Density-matrix bounds for quartet TaH₂ as its Ta–H bonds stretch, (7e, 8o)

The model geometry, chosen for the quartet, is C2v, with these bond lengths in Å: each Ta–H 1.78. Angle: H1–Ta–H2 116°. From there Ta–H1 and Ta–H2 are set to r = 1.5, 1.78, 2.1, 2.6, 3, 3.6 and 4.5 Å, the pieces moving rigidly. At each point H is the Coulomb Hamiltonian of 7 electrons in the 8 natural orbitals of a ⁴B₁ CASSCF/def2-SVP (core potential on Ta) solution, with 4 inner orbitals (2 a₁, 1 b₁, 1 b₂) kept full. This finite model is defined by its integrals in double precision, and its lower bounds say nothing about the continuum.

Orbitals at 1.78 Å (C2v labels; main atomic weights; outer means beyond the valence shells):
1 (a₁): σ(Ta–H); H 1s 68%, Ta 6s 17%
2 (b₂): σ(Ta–H); H 1s 71%, Ta 5d 27%
3 (a₁), 4 (b₁): Ta 5d
5 (a₁): on Ta; Ta 5d 59%, Ta 6s 39%
6 (a₁): σ*(Ta–H); Ta 6s 41%, H 1s 30%
7 (b₂): σ*(Ta–H); Ta 5d 47%, H 1s 25%, non-valence 28%
8 (a₂): partly outer

E(r) is H's lowest quartet eigenvalue, in millihartree (mEh) from −57.424 hartree. The correlation energy will mean its depth below Φ, the high-spin determinant of these orbitals with most weight in that state. How do the lower bounds hold up along this path, and what do they prove about its shape?

Energy bounds are rounded outwards (lower ones down, upper ones up). The gaps and percentages that follow come from the printed numbers.

⟨H⟩ is linear in the one- and two-electron density matrices (the moments), so its minimum under conditions that every state obeys is a lower bound, here certified in interval arithmetic. The minimizing moments are called the optimum. With annihilators a, occupations n = a†a and their total N, ⟨B†B⟩ ≥ 0 for any linear combination B of monomials aa (D), a†a† (Q) or a†a (G). For aaa (T1) or a†aa (T2), the three-electron terms cancel in ⟨B†B + BB†⟩ ≥ 0. T2′ is ⟨B†B + CC†⟩ ≥ 0, where C is of type a†aa and B adds single annihilators to it. The moments are averaged over the quartet (Ψ's below, too), and obey the sum rules ⟨S²⟩ = 15/4 and ⟨X(N − 7)⟩ = 0 for X = 1 or a†a.

Full CI gives the trial state Ψ (⁴B₁), which is numerically exact, so the gaps below are the lower bounds' own slack.
r | natural occupations | weight of Φ | correlation energy | E ≤
1.5 Å | 1.98 1.97 1.00 1.00 1.00 0.02 0.02 0.00 | 0.98 | 34.0 | 31.458
1.78 Å | 1.97 1.97 1.00 1.00 1.00 0.03 0.02 0.00 | 0.97 | 35.6 | −35.334
2.1 Å | 1.96 1.95 1.00 1.00 1.00 0.06 0.04 0.00 | 0.95 | 42.6 | −16.036
2.6 Å | 1.90 1.87 1.00 1.00 1.00 0.15 0.07 0.00 | 0.88 | 64.9 | 57.682
3 Å | 1.83 1.71 1.00 1.00 1.00 0.33 0.13 0.01 | 0.75 | 98.8 | 105.35
3.6 Å | 1.88 1.18 1.01 0.99 0.99 0.82 0.10 0.04 | 0.50 | 209 | 138.90
4.5 Å | 1.93 1.01 1.00 1.00 0.99 0.98 0.04 0.04 | 0.28 | 306 | 139.003
At 3.6 Å and 4.5 Å, Φ is a poor reference. It may lie well above the Hartree–Fock determinant, which would make the relative gaps there look smaller.

Lower bounds, with each gap as a share of the correlation energy:
r | DQ | DQG | DQG+T1 | DQG+T1+T2′
1.5 Å | −37.3 (202%) | 24.13 (22%) | 28.70 (8.1%) | 31.327 (0.39%)
1.78 Å | −92.1 (159%) | −41.61 (18%) | −37.49 (6.1%) | −35.467 (0.37%)
2.1 Å | −86.0 (164%) | −21.79 (14%) | −17.911 (4.4%) | −16.216 (0.42%)
2.6 Å | −194 (388%) | 50.87 (10%) | 55.25 (3.7%) | 57.319 (0.56%)
3 Å | −336 (447%) | 86.46 (19%) | 92.96 (13%) | 102.78 (2.6%)
3.6 Å | −426 (270%) | 121.30 (8.4%) | 128.95 (4.8%) | 136.07 (1.4%)
4.5 Å | −457 (195%) | 132.99 (2.0%) | 137.079 (0.63%) | 138.769 (0.076%)
mean seconds | 0.06 | 0.1 | 0.2 | 1.5

Next is the DQG optimum, uncertified. An eigenvalue is the least value of a condition's mean square over B with coefficients of norm 1 (– if above −10⁻⁵). At 3 Å, 3.6 Å and 4.5 Å another quartet is so close that the optimum may resemble a mixture of states.
r | DQG gap | largest difference from Ψ's occupations | T1 eigenvalue | T2 eigenvalue | gap closed by T1
1.5 Å | 7.328 | 0.0054 | −0.0089 | −0.018 | 62%
1.78 Å | 6.276 | 0.0053 | −0.0093 | −0.016 | 66%
2.1 Å | 5.754 | 0.0058 | −0.013 | −0.020 | 67%
2.6 Å | 6.812 | 0.019 | −0.027 | −0.049 | 64%
3 Å | 18.89 | 0.26 | −0.055 | −0.11 | 34%
3.6 Å | 17.60 | 0.18 | −0.087 | −0.14 | 43%
4.5 Å | 6.013 | 0.14 | −0.17 | −0.17 | 68%

At 1.78 Å, Ψ has the leading weights |22111000⟩ 0.969, |11111110⟩ 0.012, |20111200⟩ 0.0045 (digits are occupations of that point's natural orbitals, in order). The DQG optimum violates T1, for example on orbitals 1 [σ(Ta–H)], 5 [on Ta] and 6 [σ*(Ta–H)]. For B = a₆↑a₅↑a₁↑ (braces are anticommutators), {B†, B} = n₁↑n₅↑n₆↑ + (1−n₁↑)(1−n₅↑)(1−n₆↑) = 1 − n₁↑ − n₅↑ − n₆↑ + n₁↑n₅↑ + n₁↑n₆↑ + n₅↑n₆↑ has the mean 0.0065 in Ψ, but −0.0017 in that optimum. Alone, this inequality gains next to nothing.

That optimum also violates T2, for example on orbitals 1 [σ(Ta–H)], 4 [Ta 5d] and 6 [σ*(Ta–H)]. Take B₁ = a†₄↓a₆↑a₁↓ and B₂ = a†₄↑a₆↑a₁↑.
rounded mean of | Ψ | DQG
{B₁†, B₁} = n₁↓(1−n₄↓)n₆↑ + (1−n₁↓)n₄↓(1−n₆↑) = n₄↓ − n₁↓n₄↓ + n₁↓n₆↑ − n₄↓n₆↑ | 0.0070 | 0.0014
{B₂†, B₂} = n₁↑(1−n₄↑)n₆↑ + (1−n₁↑)n₄↑(1−n₆↑) | 0.0070 | −0.0001
{B₁†, B₂} = −[n₆↑ + (1−n₆↑)]a†₁↓a†₄↑a₄↓a₁↑ = −a†₁↓a†₄↑a₄↓a₁↑ | 0.0000 | −0.0034
The last column's −0.0001 for B₂ is already impossible, and the cross term makes it worse. For B = B₁ + B₂, ⟨B†B + BB†⟩ = 0.0014 − 0.0001 − 2×0.0034 = −0.0055, against 0.0140 in Ψ. Alone, this 2×2 block gains next to nothing.

At 3 Å, where the DQG gap is largest in mEh, Ψ has the leading weights |22111000⟩ 0.750, |20111200⟩ 0.081, |11111110⟩ 0.071. The DQG optimum violates T2, for example on orbitals 1 [σ(Ta–H)] and 3 [on Ta]. For B = a†₁↓a₃↑a₁↑, {B†, B} = n₁↑(1−n₁↓)n₃↑ + (1−n₁↑)n₁↓(1−n₃↑) = n₁↓ − n₁↑n₁↓ + n₁↑n₃↑ − n₁↓n₃↑ has the mean 0.056 in Ψ, but −0.017 in that optimum. Alone, this inequality gives E ≥ 86.52, closing 0.3% of the gap.

That optimum also violates T1, for example on orbitals 2 [σ(Ta–H)], 6 [σ*(Ta–H)] and 8 [Ta 5d]. Take B₁ = a₈↑a₆↓a₆↑ and B₂ = a₈↑a₂↓a₂↑.
rounded mean of | Ψ | DQG
{B₁†, B₁} = n₆↑n₆↓n₈↑ + (1−n₆↑)(1−n₆↓)(1−n₈↑) = 1 − n₆↑ − n₆↓ − n₈↑ + n₆↑n₆↓ + n₆↑n₈↑ + n₆↓n₈↑ | 0.775 | 0.792
{B₂†, B₂} = n₂↑n₂↓n₈↑ + (1−n₂↑)(1−n₂↓)(1−n₈↑) | 0.106 | 0.073
{B₁†, B₂} = [n₈↑ + (1−n₈↑)]a†₆↑a†₆↓a₂↓a₂↑ = a†₆↑a†₆↓a₂↓a₂↑ | −0.253 | −0.266
In the last column the cross term's size exceeds the Cauchy–Schwarz limit √(0.792×0.073) = 0.240. For B = B₁ + 3B₂, ⟨B†B + BB†⟩ = 0.792 + 9×0.073 − 6×0.266 = −0.147, against 0.211 in Ψ. Alone, this 2×2 block gives E ≥ 86.48, closing 0.1% of the gap.

At 4.5 Å, Ψ has the leading weights |22111000⟩ 0.277, |20111200⟩ 0.264, |20211100⟩ 0.181. The DQG optimum violates T1, for example on orbitals 2 [nonbonding], 3 [σ(Ta–H)], 4 [Ta 5d] and 6 [σ*(Ta–H)]. Take B₁ = a₄↑a₃↓a₂↑, B₂ = a₆↑a₄↓a₂↑ and B₃ = a₆↑a₄↑a₂↓.
rounded mean of | Ψ | DQG
{B₁†, B₁} = n₂↑n₃↓n₄↑ + (1−n₂↑)(1−n₃↓)(1−n₄↑) = 1 − n₂↑ − n₃↓ − n₄↑ + n₂↑n₃↓ + n₂↑n₄↑ + n₃↓n₄↑ | 0.105 | 0.285
{B₂†, B₂} = n₂↑n₄↓n₆↑ + (1−n₂↑)(1−n₄↓)(1−n₆↑) | 0.073 | 0.154
{B₃†, B₃} = n₂↓n₄↑n₆↑ + (1−n₂↓)(1−n₄↑)(1−n₆↑) | 0.145 | 0.082
{B₁†, B₂} = [n₂↑ + (1−n₂↑)]a†₃↓a†₄↑a₆↑a₄↓ = a†₃↓a†₄↑a₆↑a₄↓ | −0.076 | −0.150
{B₁†, B₃} = −[n₄↑ + (1−n₄↑)]a†₂↑a†₃↓a₆↑a₂↓ = −a†₂↑a†₃↓a₆↑a₂↓ | 0.000 | 0.075
{B₂†, B₃} = [n₆↑ + (1−n₆↑)]a†₂↑a†₄↓a₄↑a₂↓ = a†₂↑a†₄↓a₄↑a₂↓ | 0.000 | 0.124
For B = B₁ + B₂ − B₃, the last column gives ⟨B†B + BB†⟩ = 0.285 + 0.154 + 0.082 − 2×0.150 − 2×0.075 − 2×0.124 = −0.177, against 0.171 in Ψ. Alone, this 3×3 block gains next to nothing.

One point's lower bound and another's upper bound enclose E(4.5 Å) − E(1.78 Å), which the trial energies put at 174.337.
conditions | at least | at most | width over that
DQG | 132.99 − (−35.334) = 168.324 | 139.003 − (−41.61) = 180.613 | 7.0%
DQG+T1 | 137.079 − (−35.334) = 172.413 | 139.003 − (−37.49) = 176.493 | 2.3%
DQG+T1+T2′ | 138.769 − (−35.334) = 174.103 | 139.003 − (−35.467) = 174.47 | 0.21%
DQG proves that 1.78 Å is the lowest of these points in this orbital space, whereas DQ cannot rule out 1.5 Å, 2.1 Å, 2.6 Å, 3 Å, 3.6 Å or 4.5 Å.